Sharing out the kinetic energy in H₆⁵⁺ as an uneven chain

Nuclei 1–6, each of charge 1, are fixed on the z axis at 0, 0.75, 1.5, 2, 2.75 and 3.5. An electron in ℝ³, at distances r₁, …, r₆ from them, has H = −½Δ − 1/r₁ − … − 1/r₆ in atomic units. How well do fragments of fewer than 6 nuclei bound its ground energy E from below?

Bounds are rounded outwards (lower ones down, upper ones up). Gaps, and the percentages of them closed, come from the printed bounds.

The point group D∞h makes the sites within {1,6}, {2,5} and {3,4} equivalent. The distances are
site | to 1 | to 2 | to 3 | to 4 | to 5 | to 6
1 | 0 | 0.75 | 1.5 | 2 | 2.75 | 3.5
2 | 0.75 | 0 | 0.75 | 1.25 | 2 | 2.75
3 | 1.5 | 0.75 | 0 | 0.5 | 1.25 | 2

If H is an average of Hamiltonians with charges on fewer sites, E is at least the average of their ground energies, since H's ground state is a trial state for each of these fragments. If each fragment's weight is shared among its images under D∞h, it's enough to match the total charges 2 on {1,6}, 2 on {2,5} and 2 on {3,4}. Single atoms do best with charge 6 each and the weights 1/3, 1/3 and 1/3, which gives E ≥ −18. For more sites, a search with linear programs picks weights, and charges in steps of 0.5. Beyond pairs it skips some sets of sites, favouring the most spread out. Pairs are certified in spheroidal coordinates, larger fragments by Birman–Schwinger.

With nearest-neighbour pairs:
−½Δ − 3.5/r₁ − 3/r₂ (sites 0.75 apart) ≥ −10.741, weight 4/7
−½Δ − 3/r₂ − 3.5/r₃ (sites 0.75 apart) ≥ −10.741, weight 2/21
−½Δ − 2.5/r₃ − 2.5/r₄ (sites 0.5 apart) ≥ −8.387, weight 1/3
The charges add up: (4/7)(3.5) = 2 on {1,6}; (4/7)(3) + (2/21)(3) = 2 on {2,5}; (2/21)(3.5) + (1/3)(5) = 2 on {3,4}. So E ≥ −(4/7)(10.741) − (2/21)(10.741) − (1/3)(8.387) ≥ −9.957.

With all pairs:
−½Δ − 3/r₁ − 3/r₄ (sites 2 apart) ≥ −6.108, weight 2/3
−½Δ − 3/r₂ − 3/r₅ (sites 2 apart) ≥ −6.108, weight 1/3
The charges add up: (2/3)(3) = 2 on {1,6}; (1/3)(6) = 2 on {2,5}; (2/3)(3) = 2 on {3,4}. So E ≥ −(2/3)(6.108) − (1/3)(6.108) ≥ −6.108.

With triples:
−½Δ − 2/r₁ − 2/r₃ − 2/r₅ (sites 1.5, 2.75, 1.25 apart) ≥ −5.083, weight 1
Its images average to H, so E ≥ −5.083.

With quadruples:
−½Δ − 1/r₁ − 1.5/r₂ − 1.5/r₄ − 1.5/r₅ (sites 0.75, 2, 2.75, 1.25, 2, 0.75 apart) ≥ −4.694, weight 1/3
−½Δ − 1/r₁ − 1.5/r₂ − 2/r₄ − 2/r₆ (sites 0.75, 2, 3.5, 1.25, 2.75, 1.5 apart) ≥ −5.166, weight 1/3
−½Δ − 2/r₁ − 1.5/r₃ − 1/r₄ − 1.5/r₅ (sites 1.5, 2, 2.75, 0.5, 1.25, 0.75 apart) ≥ −5.305, weight 1/3
The charges add up: (1/3)(1) + (1/3)(3) + (1/3)(2) = 2 on {1,6}; (1/3)(3) + (1/3)(1.5) + (1/3)(1.5) = 2 on {2,5}; (1/3)(1.5) + (1/3)(2) + (1/3)(2.5) = 2 on {3,4}. So E ≥ −(1/3)(4.694) − (1/3)(5.166) − (1/3)(5.305) ≥ −5.055.

All 6 nuclei together, with 20 Sturmian shells each, give −4.9171 ≤ E ≤ −4.9156 in 1.1 s. Gaps are measured from −4.9156.
fragments | site sets tried | lower | gap/(−E) | previous gap closed | added time
atoms | 3 | −18 | 266% | – | –
nearest-neighbour pairs | 3 | −9.957 | 103% | 61% | 0.2 s
all pairs | 9 | −6.108 | 24% | 76% | 0.5 s
triples | 8 | −5.083 | 3.4% | 86% | 6.0 s
quadruples | 8 | −5.055 | 2.8% | 17% | 12 s

By weight, the chosen pairs are 2.00 apart, against 1.60 over all 15 pairs. Searching again without one pair and its equivalents takes −6.108 to −6.574 for {1,4} and −6.366 for {2,5}. The pair bound lets each fragment choose its own state, with these uncertified moments:
state | ⟨−½Δ⟩ | ⟨1/r⟩ at 1,6 | ⟨1/r⟩ at 2,5 | ⟨1/r⟩ at 3,4
{1,4}, charges 3, 3 | 4.13 | 1.71 | – | 1.71
{2,5}, charges 3, 3 | 4.13 | – | 1.71 | –
all 6 | 1.7 | 0.626 | 1.07 | 1.64
On average they pay 4.13 of kinetic energy for 10.2 of attraction, where the real state pays 1.7 for 6.6.

The nuclei repel by at least 12.77, so the −9.957 from nearest-neighbour pairs, unlike the atoms' bound, puts this geometry above −0.5, the energy of hydrogen and 5 distant bare nuclei.